BH⁵⁺ at a bond length of 0.8: a moment bootstrap for the energy, and which identities to add

An electron moves around two fixed nuclei on the z axis: A, of charge 5, at z = −0.4, and B, of charge 1, at z = 0.4. The boron nucleus is A, not B. The electron's distances are a from A and b from B. E is the ground-state energy. In atomic units, without the constant Coulomb energy between A and B,
  H = −∇²/2 + V, with V = −5/a − 1/b.
A large variational calculation gives E ≈ −13.7586 (computed), and the continuum starts at 0. The task is to prove a lower bound without a basis set.

The configurations are |a − b| ≤ 0.8 ≤ a + b. Let c = (a² + b² − 0.64)/(2ab), the cosine of the angle between the directions to A and B. The lowest state is unique and has no nodes, so it is a function of a and b. With Δ = ∇²,
  |∇a|² = 1, |∇b|² = 1, ∇a·∇b = c, Δa = 2/a, Δb = 2/b.

Let ψ be the lowest state, ⟨X⟩ the mean of X with weight |ψ|², and g = ∇ ln ψ. For any function f, ⟨f(H − E)⟩ = 0, which after integrating by parts reads
  ⟨f|g|²/2 + f(V − E) − Δf/4⟩ = 0.
For any vector field Y, integrating by parts gives
  ⟨Y·g + div Y/2⟩ = 0,
where div(h∇v) = ∇h·∇v + hΔv. Here Y and ∇f must stay bounded near the charges, have no jumps, and grow at most like a power, so that no boundary term is left. The bootstrap keeps a few of these identities, forgets that they come from a wave function, and allows any probability distribution of the configuration and of g that satisfies them. The bound is the lowest energy of any allowed distribution. An identity that this distribution already satisfies can't improve it alone. One that it violates may not either, if other distributions tie with it. To prove a bound, add the identities with multipliers, so that f and Y become sums. Completing the square in g gives
  ⟨f(V − E) − Δf/4 + div Y/2 − |Y|²/(2f)⟩ ≤ 0, provided that f ≥ 0.
So if the function in these brackets is nowhere negative with E₀ in place of E, then (E − E₀)⟨f⟩ ≥ 0, and E ≥ E₀. “Proved” means that this was verified rigorously for all configurations by Bernstein subdivision. Proved bounds are rounded down, and the gaps and their percentages come from the bounds and E as printed. Limits are for ε → 0⁺, and a vanishing probability can still add to a mean that is large there. The distributions are rounded, so they meet even the kept identities only to within about 3% of their terms.

Each round scans a list of 18 simple identities for single additions, taking each f with its matching Y. It also looks for groups, by adding all the identities up to some degree and, if they gain, dropping the least useful in turn. It sets aside additions that gain too little, are numerically doubtful, or would bring more than 6 new identities or 17 in all. Of the rest it keeps the one with the largest estimate of ln(old gap/new gap)/(n + 1), even if another has a better bound. Here n is the number of identities added, and the gap is to the computed E. Any other additions shown are picked afterwards, and only if their bounds are worse and don't nearly tie. The tests on the distributions also come afterwards, and play no part in the choice.

Start with (1), (2) and (3):
  (1) f = 1: ⟨|g|²⟩/2 − 5⟨1/a⟩ − ⟨1/b⟩ − E = 0.
  (2) Y = ∇a: ⟨∇a·g⟩ + ⟨1/a⟩ = 0.
  (3) Y = ∇b: ⟨∇b·g⟩ + ⟨1/b⟩ = 0.
With f = 1 and Y = 5∇a + ∇b, E ≥ −18 is proved, which leaves a gap of 4.2 to the computed E.
The allowed distribution with the lowest energy is about this one (computed), which no wave function has:
  probability 1 at a = 0.5, b = 1.3 (on the axis, on the side of A), with g = −5∇a − ∇b
  probability 5.2ε at a = 0.8 + ε, b = ε (at B), with g = −5∇a − ∇b
  probability 4ε at a = ε, b = 0.8 + ε (at A), with g = −5∇a − ∇b

Round 1. Some of the candidate identities, tested on this distribution with E = −18:
  (4) f = a²: ⟨a²|g|²⟩/2 − 3/2 − ⟨a²/b⟩ − 5⟨a⟩ − E⟨a²⟩ = 0.
    Here the left side is 4.50 − 1.50 − 3.52 − 2.50 + 4.50 ≈ 1.48.
  (5) Y = a²∇a: ⟨a²∇a·g⟩ + 2⟨a⟩ = 0.
    Here the left side is −1.50 + 1.00 ≈ −0.50.
  (6) Y = a²∇b: ⟨a²∇b·g⟩ + ⟨a²/b⟩ + ⟨ac⟩ = 0.
    Here the left side is −1.50 + 3.52 + 0.50 ≈ 2.52.
  (7) f = a: ⟨a|g|²⟩/2 − ⟨1/a⟩/2 − 5 − ⟨a/b⟩ − E⟨a⟩ = 0.
    Here the left side is 9.00 − 3.00 − 5.00 − 4.54 + 9.00 ≈ 5.46.
  (8) Y = a∇a: ⟨a∇a·g⟩ + 3/2 = 0.
    Here the left side is −3.00 + 1.50 ≈ −1.50.
  (9) Y = a∇b: ⟨a∇b·g⟩ + ⟨a/b⟩ + ⟨c⟩/2 = 0.
    Here the left side is −3.00 + 4.54 + 0.50 ≈ 2.04.
  (10) f = b: ⟨b|g|²⟩/2 − ⟨1/b⟩/2 − 1 − 5⟨b/a⟩ − E⟨b⟩ = 0.
    Here the left side is 23.4 − 3.0 − 1.0 − 29.0 + 23.4 ≈ 13.8.
  (11) Y = b∇a: ⟨b∇a·g⟩ + ⟨b/a⟩ + ⟨c⟩/2 = 0.
    Here the left side is −7.80 + 5.80 + 0.50 ≈ −1.50.
  (12) Y = b∇b: ⟨b∇b·g⟩ + 3/2 = 0.
    Here the left side is −7.80 + 1.50 ≈ −6.30.
Adding identities to those kept so far would give (computed):
  (4), (5) and (6): E ≥ −14.0
  (7), (8) and (9): E ≥ −14.5
  (10), (11) and (12): E ≥ −14.2
Keep (4), (5) and (6). Leaving one of them out would give, for example (computed):
  (4) and (5) alone: no gain (meaning under about 1% of what is left to gain)
  (4) and (6) alone: E ≥ −14.2
With f = 1 + 0.031a² and Y = (5.01 − 1.4a²)∇a + (0.06 + 1.5a²)∇b, E ≥ −14.02 is proved, which leaves a gap of 0.26.

Round 2. Adding identities to those kept so far would give (computed):
  (12): E ≥ −13.980
  (8): E ≥ −13.990
  (10) and (11): E ≥ −13.888
Keep (10) and (11). Leaving one of them out would give, for example (computed):
  (10) alone: no gain
  (11) alone: no gain
With f = 1 + 1.52b + 0.0003a² and Y = (4.681 + 8b − 1.27a²)∇a + (0.951 + 1.27a²)∇b, E ≥ −13.89 is proved, which leaves a gap of 0.13.

Round 3. Some of the candidate identities:
  (13) Y = ab∇a: ⟨ab∇a·g⟩ + 3⟨b⟩/2 + ⟨ac⟩/2 = 0.
Adding identities to those kept so far would give (computed):
  (12): E ≥ −13.876
  (8): E ≥ −13.868
  (9): E ≥ −13.857
  (13): no gain
Keep (9). With f = 1 + 0.99b + 0.005a² and Y = (4.961 + 5b − 1.08a²)∇a + (0.584 + 0.3a + 1.06a²)∇b, E ≥ −13.859 is proved, which leaves a gap of 0.10.
The allowed distribution with the lowest energy is about this one (computed), which no wave function has:
  probability 0.425 at a = 0.147, b = 0.947 (on the axis, on the side of A), with g = −4.99∇a − 0.34∇b
  probability 0.39 at a = 0.213, b = 0.587 (between A and B, on the side of A), with g = −4.96∇a − 0.44∇b
  probability 0.15 at a = 0.54, b = 1.34 (on the axis, on the side of A), with g = −4.87∇a − 0.45∇b
  probability 0.035 at a = 0.97, b = 0.17 (on the axis, on the side of B), with g = −4.09∇a − 1.6∇b
  probability 0.0057ε² at a = 1/ε, b = 1/ε + 0.8 (far away, on the axis, on the side of A), with g = 216∇a − 212∇b

Round 4. Some of the candidate identities, tested on this distribution with E = −13.859:
  (12) as above.
    Here the left side is −2.21 + 1.50 ≈ −0.71.
  (7) as above.
    Here the left side is 3.43 − 2.52 − 5.00 − 0.47 + 3.61 ≈ −0.95.
  (8) as above.
    Here the left side is −1.33 + 1.50 ≈ 0.17.
Adding identities to those kept so far would give (computed):
  (8): E ≥ −13.852
  (7), (8) and (12): E ≥ −13.824
Keep (7), (8) and (12). Leaving one of them out would give, for example (computed):
  (7) and (12) alone: E ≥ −13.845
  (8) and (12) alone: E ≥ −13.847
  (7) and (8) alone: E ≥ −13.838
With f = 1 − 0.6a + 0.595b + 0.018a² and Y = (4.681 − 3a + 3b − 0.4a²)∇a + (0.3964 + 0.3a − 0.03b + 0.31a²)∇b, E ≥ −13.827 is proved, which leaves a gap of 0.068.
The allowed distribution with the lowest energy is about this one (computed), which no wave function has:
  probability 0.721 at a = 0.256, b = 0.742 (on the side of A), with g = −4.74∇a − 0.37∇b
  probability 0.16 at a = 0.55, b = 1.35 (on the axis, on the side of A), with g = −4.71∇a − 0.42∇b
  probability 0.083 at a = 0.05, b = 0.85 (on the axis, on the side of A), with g = −4.8∇a − 0.26∇b
  probability 0.029 at a = 0.98, b = 0.18 (on the axis, on the side of B), with g = −3.54∇a − 1.83∇b
  probability 0.007 at a = 0.275, b = 0.525 (between A and B, on the side of A), with g = −4.7∇a − 0.42∇b
  probability 0.037ε at a = 0.8 + ε, b = ε (at B), with g = −3.81∇a − 1.57∇b

Round 5. Some of the candidate identities, tested on this distribution with E = −13.827:
  (14) Y = ab∇b: ⟨ab∇b·g⟩ + 3⟨a⟩/2 + ⟨bc⟩/2 = 0.
    Here the left side is −0.660 + 0.461 + 0.127 ≈ −0.072.
  (15) f = ab: ⟨ab|g|²⟩/2 − ⟨a/b⟩/2 − ⟨b/a⟩/2 − ⟨a⟩ − 5⟨b⟩ − ⟨c⟩/2 − E⟨ab⟩ = 0.
    Here the left side is 3.22 − 0.25 − 1.96 − 0.31 − 4.15 − 0.11 + 3.67 ≈ 0.11.
  (13) as above.
    Here the left side is −1.31 + 1.25 + 0.05 ≈ −0.01.
  (16) Y = b²∇b: ⟨b²∇b·g⟩ + 2⟨b⟩ = 0.
    Here the left side is −1.82 + 1.66 ≈ −0.16.
Adding identities to those kept so far would give (computed):
  (14): E ≥ −13.822
  (13), (14) and (15): E ≥ −13.783
  (13): no gain
  (16): E ≥ −13.823
Keep (13), (14) and (15). Leaving one of them out would give, for example (computed):
  (13) and (15) alone: E ≥ −13.789
  (14) and (15) alone: E ≥ −13.820
With f = 1 − 0.34a − 0.101b − 0.3973a² + 0.63ab and Y = (4.92 − 2.4a − 0.3b − 2.32a² + 3.5ab)∇a + (−0.016 + 0.86a − 0.022b + 0.07a² − 0.2ab)∇b, E ≥ −13.784 is proved, which leaves a gap of 0.025.
The allowed distribution with the lowest energy is about this one (computed), which no wave function has:
  probability 0.387 at a = 0.218, b = 0.764 (on the side of A), with g = −4.96∇a − 0.13∇b
  probability 0.34 at a = 0.464, b = 1.029 (on the side of A), with g = −4.9∇a − 0.29∇b
  probability 0.12 at a = 0.068, b = 0.868 (on the axis, on the side of A), with g = −5.08∇a − 0.013∇b
  probability 0.12 at a = 0.195, b = 0.605 (between A and B, on the side of A), with g = −4.93∇a − 0.13∇b
  probability 0.023 at a = 1.01, b = 0.43 (on the side of B), with g = −3.16∇a − 1.72∇b
  probability 0.01 at a = 0.72, b = 0.08 (between A and B, on the side of B), with g = −3.75∇a − 1.1∇b

Round 6. Some of the candidate identities, tested on this distribution with E = −13.784:
  (17) Y = b²∇a: ⟨b²∇a·g⟩ + ⟨b²/a⟩ + ⟨bc⟩ = 0.
    Here the left side is −3.64 + 3.37 + 0.26 ≈ −0.01.
  (16) as above.
    Here the left side is −1.54 + 1.67 ≈ 0.13.
Adding identities to those kept so far would give (computed):
  (17): E ≥ −13.7813
  (16): E ≥ −13.7789
Keep (16). With f = 1 − 0.37a − 0.132b − 0.3497a² + 0.62ab and Y = (4.6961 − 2.5a − 0.2b − 1.88a² + 3.4ab)∇a + (0.0534 + 0.77a − 0.13b + 0.04a² − 0.42ab + 0.08b²)∇b, E ≥ −13.78 is proved, which leaves a gap of 0.021.
One more round was tried, but did not end in a better proved bound.

With 16 identities, the gap is 0.50% of the first one, and 0.16% of the binding energy.